Chiral Rabi model with a Stark term and a Kerr term: lowest level of a sector

A doublet (σz = ±1, σ₊ = σ₋† = |↑⟩⟨↓|) couples to untruncated oscillators a and b. In units of a's quantum,
H = a†a + 2b†b − 0.5σz a†a + 0.1a†²a² + 1.5(aσ₊ + a†σ₋) + 1.5(b†σ₊ + bσ₋).
Enclose the lowest energy E among the states that H connects to |0,0,↓⟩ (no quanta in a, none in b).

Bounds are rounded outwards (lower ones down, upper ones up). Gaps, misses and percentage errors come from the printed numbers.

aσ₊ annihilates |0,0,↓⟩, and b†σ₊ and a†σ₋ alternately generate |0,0,↓⟩, |0,1,↑⟩, |1,1,↓⟩, |1,2,↑⟩, |2,2,↓⟩, …. In this chain d(n) = ⟨n|H|n⟩ and β(n) = ⟨n−1|H|n⟩², counting sites from 0.
|j,j,↓⟩: d(2j) = j + 2j + 0.5j + 0.1j(j−1) = 0.1j² + 3.4j, β(2j) = 2.25j.
|j,j+1,↑⟩: d(2j+1) = j + 2(j+1) − 0.5j + 0.1j(j−1) = 0.1j² + 2.4j + 2, β(2j+1) = 2.25(j+1).
Thus d = 0, 2, 3.5, 4.5, 7.2, 7.2, 11.1, 10.1, … and β = 0, 2.25, 2.25, 4.5, 4.5, 6.75, 6.75, 9, ….

For any weight q > 0, a link can lower the energy by at most qψ(n)² + (β/q)ψ(n−1)², by a completed square. So H ≥ diag R, with R(n) = d(n) − q(n) − β(n+1)/q(n+1) and q(0) = 0. The weights q(2j) = 2j and q(2j+1) = 2(j+1) give
R(2j) = 0.1j² + 3.4j − 2j − 1.125 = 0.1j² + 1.4j − 1.125,
R(2j+1) = 0.1j² + 2.4j + 2 − 2(j+1) − 1.125 = 0.1j² + 0.4j − 1.125.
So R = −1.125, −1.125, 0.375, −0.625, 2.075, … and E ≥ R(0) = −1.125.

Now keep sites 0 to 5 exact. Beyond site 5, R(n) ≥ R(7) = 0.975 ≥ x = −0.967, so there the pivots of H − x, eliminated inwards by p(n) = d(n) − x − β(n+1)/p(n+1), are at least q(n). From q(6) = 6, rounding down:
p(5): 8.167 − 6.75/6 → 7.042
p(4): 8.167 − 6.75/7.042 → 7.208
p(3): 5.467 − 4.5/7.208 → 4.842
p(2): 4.467 − 4.5/4.842 → 3.537
p(1): 2.967 − 2.25/3.537 → 2.33
p(0): 0.967 − 2.25/2.33 → 0.001
All are positive, so E ≥ −0.967. The state ψ = (50, −32, 14, −6, 2, −1) has Σψ² = 3761 and Σdψ² = 2048 + 686 + 162 + 28.8 + 7.2 = 2932, and the links subtract 2(1600√2.25 + 448√2.25 + 84√4.5 + 12√4.5 + 2√6.75) ≥ 6561.6, so ⟨H⟩ ≤ (2932 − 6561.6)/3761 ≤ −0.965.

The coupling lowers the level by S = d(0) − E ≈ 0.966. Each row is a separate certificate, whose pivots keep more digits than the worked ones.
last site kept | lower (pivots) | upper (chain cut there) | gap/S | time
1 | −1.13 | −0.80 | 0.34 | 4 ms
2 | −0.977 | −0.929 | 0.050 | 3 ms
3 | −0.972 | −0.960 | 0.012 | 3 ms
5 | −0.96584 | −0.96572 | 1.2e-4 | 3 ms
6 | −0.9657831 | −0.9657775 | 5.8e-6 | 3 ms
8 | −0.965781651 | −0.965781633 | 1.9e-8 | 4 ms

The bound −1.125 misses by 16% of S, of which 51% is ⟨R⟩ − R(0) and 49% the dropped squares. Uncertified, ⟨a†a⟩ ≈ 0.0608, ⟨b†b⟩ ≈ 0.346 and ⟨σz⟩ ≈ −0.430.

Second-order perturbation theory about site 0 gives 0 − 2.25/2 ≈ −1.125, which is too low by 16% of S. Fourth order adds (2.25/2²)(2.25/2 − 2.25/3.5) ≈ 0.271, and the sum, −0.854, is too high by 12% of S.

With the couplings scaled by λ, new round weights, and the miss and S taken from each row's upper bound:
λ | bound from the least R | E | its miss/S
0.25 | −0.0938 | [−0.0694, −0.0693] | 35%
0.5 | −0.375 | [−0.267, −0.266] | 41%
1.5 | −2.275 | [−1.990, −1.989] | 14%
2 | −3.600 | [−3.324, −3.323] | 8.3%
3 | −8.10 | [−6.93, −6.92] | 17%